Uncertainty principles compared for a Coulomb-plus-linear potential in two dimensions

A particle in two dimensions has H = −∇² + V with V = r/2 + 1/r (ħ²/2m = 1). E₀ is its lowest energy with angular momentum ℓ = 1. Find which inequalities for the kinetic energy T bound E₀, and how well.

Bounds are rounded outwards (lower ones down, upper ones up). Gaps and percentages come from the rounded numbers as printed.

Writing ψ = re^(iθ)f(r) makes f a radial function in 4 dimensions, with ∇²f = f″ + 3f′/r and weight r³.

The radial field r^q has divergence (q + 3)r^(q − 1), so Cauchy–Schwarz gives 4T⟨r^(2q)⟩ ≥ (q + 3)²⟨r^(q − 1)⟩². The power means ⟨r^k⟩^(1/k) grow with k.

Hardy, q = −1. T ≥ ⟨1/r²⟩, so H ≥ U = r/2 + 1/r + 1/r², and
  r²(U − 7/4) = r³/2 − 7r²/4 + r + 1 = (r − 2)²(r/2 + 1/4) ≥ 0
gives E₀ ≥ 7/4 = 1.75.

Coulomb, q = 0. With s = 1/⟨1/r⟩, T ≥ 9/(4s²), while ⟨r⟩ ≥ s and ⟨1/r⟩ = 1/s. So ⟨H⟩ ≥ F = s/2 + 1/s + 9/(4s²), and
  s²(F − 2) = s³/2 − 2s² + s + 9/4 = (s − 7/3)²(s/2 + 11/60) + (3/20)(s − 26/9)² ≥ 0
gives E₀ ≥ 2.

Intermediate, q = 1/2. With s = ⟨r⟩, ⟨1/√r⟩² ≥ 1/s and T ≥ 49/(16s²), while ⟨r⟩ = s and ⟨1/r⟩ ≥ 1/s. So ⟨H⟩ ≥ F = s/2 + 1/s + 49/(16s²), and
  s²(F − 171/80) = s³/2 − 171s²/80 + s + 49/16 = (s − 13/5)²(s/2 + 49/160) + (5/32)(s − 63/25)² ≥ 0
gives E₀ ≥ 171/80 > 2.137.

Heisenberg, q = 1. With s = √⟨r²⟩, T ≥ 4/s². But ⟨r⟩ ≤ s points the wrong way for r/2, so the minimum of s/2 + 1/s + 4/s², about 2.267, is not shown to be a bound.

Upper bound. The mean energy of any trial state is at least E₀. The state f = e^(−a²r²/2) has ⟨rⁿ⁺²⟩/⟨rⁿ⟩ = (n + 4)/(2a²) and ⟨r⟩ = 3√π/(4a), and kinetic energy 2a². So ⟨H⟩ = 2a² + 3√π/(8a) + √π·a/2, which has a minimum near a = 0.485, and a = 12/25 gives E₀ ≤ 288/625 + 25√π/32 + 6√π/25 < 2.271.

So 2.137 ≤ E₀ ≤ 2.271, a gap of 16% of the height above the bottom of the well (0.855). Numerically (uncertified) E₀ ≈ 2.2696. On the same scale the lower bounds 1.750, 2.000 and 2.137 miss it by 61%, 32% and 16%, and the upper by 0.16%.